Ground-state bootstrap of a soft mode with two components

On the whole of ℝ², with ħ = 1, H = ½(p_x² + p_y²) + V and
  V = −0.5(x² + y²) − 0.25(x² + y²)² − 0.5x²y² + 0.1(x² + y²)³ − 0.25x².
Bound the ground energy E₀ on both sides.

Bounds, including derived ones, are rounded outwards (lower ones down, upper ones up). Widths, growth factors and percentages come from the printed numbers, and keep two significant digits.

Expanded, V = 0.1x⁶ + 0.3x⁴y² + 0.3x²y⁴ + 0.1y⁶ − 0.25x⁴ − x²y² − 0.25y⁴ − 0.75x² − 0.5y². The ground state is invariant under y → −y and x → −x. The partial derivatives of V are
  V_x = 0.6x⁵ + 1.2x³y² + 0.6xy⁴ − x³ − 2xy² − 1.5x
  V_y = 0.6x⁴y + 1.2x²y³ + 0.6y⁵ − 2x²y − y³ − y
Stationarity, ⟨[H, O]⟩ = 0, gives
  O = xp_x: ⟨p_x²⟩ = 0.6⟨x⁶⟩ + 1.2⟨x⁴y²⟩ + 0.6⟨x²y⁴⟩ − ⟨x⁴⟩ − 2⟨x²y²⟩ − 1.5⟨x²⟩
  O = yp_y: ⟨p_y²⟩ = 0.6⟨x⁴y²⟩ + 1.2⟨x²y⁴⟩ + 0.6⟨y⁶⟩ − 2⟨x²y²⟩ − ⟨y⁴⟩ − ⟨y²⟩
So E₀ = ⟨ε⟩, with ε = 0.4x⁶ + 1.2x⁴y² + 1.2x²y⁴ + 0.4y⁶ − 0.75x⁴ − 3x²y² − 0.75y⁴ − 1.5x² − y².

Every state has ⟨O†O⟩ ≥ 0, and the ground state also has ⟨O†[H, O]⟩ ≥ 0, as O cannot lower its energy. For O = ∂_x + W, with a polynomial W, these are ⟨P⟩ ≥ 0 and ⟨N⟩ ≥ 0, where
  P = xV_x + W² − W_x, N = ½V_xx − 2WV_x + 0.5|∇W|², and likewise in the other variables.

From below:
  O = ∂_x − 0.7x + 0.44x³ + 0.26xy²: P₁ = 0.7936x⁶ + 1.4288x⁴y² + 0.6676x²y⁴ − 1.616x⁴ − 2.364x²y² − 2.33x² − 0.26y² + 0.7
  O = ∂_y − 0.7y + 0.37x²y + 0.44y³: P₂ = 0.7369x⁴y² + 1.5256x²y⁴ + 0.7936y⁶ − 2.518x²y² − 1.616y⁴ − 0.37x² − 1.83y² + 0.7
  ε − 0.5P₁ − 0.5P₂ = 0.0032x⁶ + 0.11715x⁴y² + 0.1034x²y⁴ + 0.0032y⁶ + 0.058x⁴ − 0.559x²y² + 0.058y⁴ − 0.15x² + 0.045y² − 0.7
This equals −1.12 + Σ vᵀGv, where the positive pivots of G's Gaussian elimination show that it is a sum of squares:
  v = (y², x², 1), G = [0.08178, 0.0228, −0.13505; 0.0228, 0.07755, −0.15375; −0.13505, −0.15375, 0.42], pivots ≈ 0.082, 0.071, 0.0077
  v = (xy², x³, x), G = [0.093536, 0.003775, −0.118; 0.003775, 0.0032, −0.009775; −0.118, −0.009775, 0.1575], pivots ≈ 0.094, 0.0030, 3.9×10⁻⁴
  v = (y³, x²y, y), G = [0.0032, 0.004932, −0.01189; 0.004932, 0.1096, −0.1843; −0.01189, −0.1843, 0.3151], pivots ≈ 0.0032, 0.10, 8.4×10⁻⁴
Hence E₀ ≥ −1.12.

From above:
  O = ∂_x + 1.5x: N₃ = −1.8x⁶ − 3.6x⁴y² − 1.8x²y⁴ + 4.5x⁴ + 7.8x²y² + 0.3y⁴ + 3x² − y² + 0.375
  O = ∂_y + 1.6y: N₄ = −1.92x⁴y² − 3.84x²y⁴ − 1.92y⁶ + 0.3x⁴ + 8.2x²y² + 4.7y⁴ − x² + 1.7y² + 0.78
  −ε − 0.26N₃ − 0.25N₄ = 0.068x⁶ + 0.216x⁴y² + 0.228x²y⁴ + 0.08y⁶ − 0.495x⁴ − 1.078x²y² − 0.503y⁴ + 0.97x² + 0.835y² − 0.2925
This equals −0.36 + Σ vᵀGv:
  v = (x², 1), G = [0.013, −0.02; −0.02, 0.0675], pivots ≈ 0.013, 0.037
  v = (xy², x³, x), G = [0.1038, 0.07575, −0.317; 0.07575, 0.068, −0.254; −0.317, −0.254, 1.01], pivots ≈ 0.10, 0.013, 0.0015
  v = (y³, x²y, y), G = [0.08, 0.0621, −0.2515; 0.0621, 0.0645, −0.222; −0.2515, −0.222, 0.835], pivots ≈ 0.080, 0.016, 3.6×10⁻⁴
Hence E₀ ≤ 0.36.

Give weight 1 to x and y and weight 3 to each momentum. Both conditions, for all O up to a total weight, and stationarity, for products of two such O, form a semidefinite program in the moments. Its least and greatest ⟨H⟩ bound E₀, and its duals are checked exactly. The width between the bounds is relative to the zero-point energy, E₀ − min V ≈ 1.89.

constraints | free moments | lower | upper | width | seconds
⟨V⟩ with position moments only | 9 | −2.5955 | none | — | 0.03
weight 3, without ⟨O†[H, O]⟩ ≥ 0 | 9 | −1.10 | none | — | 0.05
weight 3 (12 operators) | 12 | −1.10 | 0.21 | 0.69 | 0.1
weight 4 (21 operators) | 21 | −0.759 | −0.30 | 0.24 | 0.2
weight 5 (33 operators) | 31 | −0.716 | −0.51 | 0.11 | 0.3
weight 6 (51 operators) | 42 | −0.70191 | −0.609 | 0.049 | 0.6
weight 7 (75 operators) | 57 | −0.7013697 | −0.70122 | 7.9×10⁻⁵ | 2
weight 8 (105 operators) | 75 | −0.70136559 | −0.7013626 | 1.6×10⁻⁶ | 4
weight 9 (145 operators) | 93 | −0.70136542 | −0.70136540 | 1.1×10⁻⁸ | 15

Trial states give E₀ ≤ −0.633 (Hartree product) and E₀ ≤ −0.70136539 (60 oscillator states a variable). The bootstrap's upper bound passes the first at weight 7.

With constraints left out at weight 7, each bound's distance from the opposite end of the best interval, [−0.70136542, −0.70136540], grows by the factor in brackets:

restriction | lower | upper
momenta appear in no product | −0.729 (×6400) | −0.13 (×3900)
no product of two momenta | −0.70174 (×87) | −0.57 (×900)
no O above weight 3 mixes variables | −0.727 (×6000) | −0.43 (×1900)
⟨O†[H, O]⟩ ≥ 0 only to weight 6, stationarity kept | −0.7013744 (×2.1) | −0.6966 (×33)
⟨O†O⟩ only to weight 6 | −0.70149 (×29) | −0.7000 (×9.4)

The same constraints bound other means. The further columns are uncertified.

mean of | certified at weight 7 | a loose optimum at weight 3, without ⟨O†[H, O]⟩ ≥ 0 | Hartree product state
x² | [1.18118, 1.18154] | 1.61 | 1.13
y² | [0.83366, 0.83395] | 1.19 | 0.75
x²y² | [0.80325, 0.80349] | 1.91 | 0.85
x⁴ | [2.48013, 2.48095] | 2.58 | 2.24
p_x² | [0.63102, 0.63151] | 0.87 | 0.62

The covariance of x² and y² is in [−0.18210, −0.18121], so they are anticorrelated. O = x − 0.1x³ − 0.04xy² has zero mean, ⟨O[H, O]⟩ ≤ 0.2373 and ⟨O²⟩ ≥ 0.7011, so E₁ − E₀ ≤ 0.339 (diagonalization gives 0.320). A Gaussian with variances 0.21 and 0.48, centred at (1.1, 0), gives E₀ ≤ −0.281, above the best upper bound by 22% of the zero-point energy.